Bounds on the magnetization curve of the spin-1/2 Heisenberg antiferromagnet on the Lieb lattice

Spins 1/2 sit on the infinite Lieb lattice (a square lattice with an extra site on every bond). Its 2D cell has three sites (A, B1, B2), and B1(0,1) is B1 shifted by (0,1) cells. Each cell's four bonds are equivalent, with J = 1: A–B1, A–B1(0,1), A–B2, A–B2(1,0).
H = Σ J Sᵢ·Sⱼ − h Σ Sᶻᵢ counts each bond once, with ħ = 1. Bound the ground-state energy per site e at every h ≥ 0, and the field h* at which all spins become polarized.

Decimal bounds and ranges are rounded outwards (lower ends down, upper ends up). Gaps and the trial energy's size come from the rounded bounds.

Let c be the mean of ⟨S·S⟩ over the bonds, and m that of ⟨Sᶻ⟩, which by site letter is m = (1/3)m(A) + (2/3)m(B). Then e = (4/3)c − hm. A piece with total spin T has Tᶻ ≤ T, so any rising line under its levels, plotted against T, is an operator inequality in Tᶻ. Averaged over the piece's symmetry copies, it holds for these means in any state. S₁, S₂, … are a piece's spins as listed, and a sum of spins shares its letter with its quantum number.

The bond A–B1 has levels −3/4, 1/4 at T = 0, 1, so c ≥ max[−3/4, m(A) + m(B) − 3/4].
(a) On the four-arm star {A, B1, B2, B1(0,1), B2(1,0)}, K = S₂+S₃+S₄+S₅ and T = S₁+K give S₁·K = (1/2)T(T+1) − (1/2)K(K+1) − 3/8. Its lowest level for each T is −1, −3/2, 1 at T = 1/2, 3/2, 5/2, and Tᶻ averages to m(A) + 4m(B). So
  4c ≥ max[−3/2, (5/2)m(A) + 10m(B) − 21/4].

Minimizing e under these, with c ≤ 1/4, |m(A)| ≤ 1/2 and |m(B)| ≤ 1/2, gives a broken line:
h | optimal c | optimal m(A), m(B) | e ≥
0 to 10/3 | −3/8 | 0, 3/8 | −1/2 − (1/4)h
above 10/3 | 1/4 | 1/2, 1/2 | 1/3 − (1/2)h
As e is concave in h, and its slope is at least −1/2, only the corners need proof, each by a positive combination of the inequalities:
  h = 0: e = (4/3)c ≥ −1/2
  h = 10/3: e = (20/27)(c − m(A) − m(B)) + (2/27)(8c − 5m(A) − 20m(B)) ≥ −5/9 − 7/9 = −4/3

Trial states give upper bounds. In the cone state the spins have azimuth 0° at A, 180° at B1, 180° at B2 in every cell, and one polar angle θ. So e ≤ −(1/3) sin²θ + (1/3) cos²θ − (1/2)h cos θ, which is least at cos θ = (3/8)h, up to 1.
State 1 has A down and the rest up: c = −1/4 and m = 1/6, so e ≤ −1/3 − (1/6)h.
State 2 has all spins up: c = 1/4 and m = 1/2, so e ≤ 1/3 − (1/2)h.

The pieces are added one at a time below. Gaps are relative to 0.333, the size of the trial energy at h = 0. The last column is what the inequalities allow once e is at most the trial energy, before that is rounded.
h | e ≥ from bonds | with (a) | e ≤ | gap | m over its saturated value
0 | −1.000 | −0.500 | −0.333 (state 1) | 50% | ≤ 0.60
0.5 | −1.084 | −0.625 | −0.416 (state 1) | 63% | ≤ 0.65
1 | −1.167 | −0.750 | −0.500 (state 1) | 75% | ≤ 0.72
1.5 | −1.250 | −0.875 | −0.583 (state 1) | 88% | 0.11 to 0.82
2 | −1.334 | −1.000 | −0.708 (cone) | 88% | 0.20 to 0.94
2.5 | −1.417 | −1.125 | −0.919 (cone) | 62% | 0.33 to 1.00
3 | −1.500 | −1.250 | −1.166 (state 2) | 25% | 0.44 to 1.00

Above h = 10/3 the lower bound equals the polarized state's energy, so h* ≤ 10/3. The cone is lower than that state up to h = 8/3. Small tilts εu, with u = 2, −1, −1 on A, B1, B2, do better. As Σ(uᵢ − uⱼ)² is 36, they change a cell's energy by ε²/2 times hΣSᵢuᵢ² − ΣJSᵢSⱼ(uᵢ − uⱼ)² = 3h − 9, which is negative for h < 3. So 3.000 ≤ h* ≤ 3.334.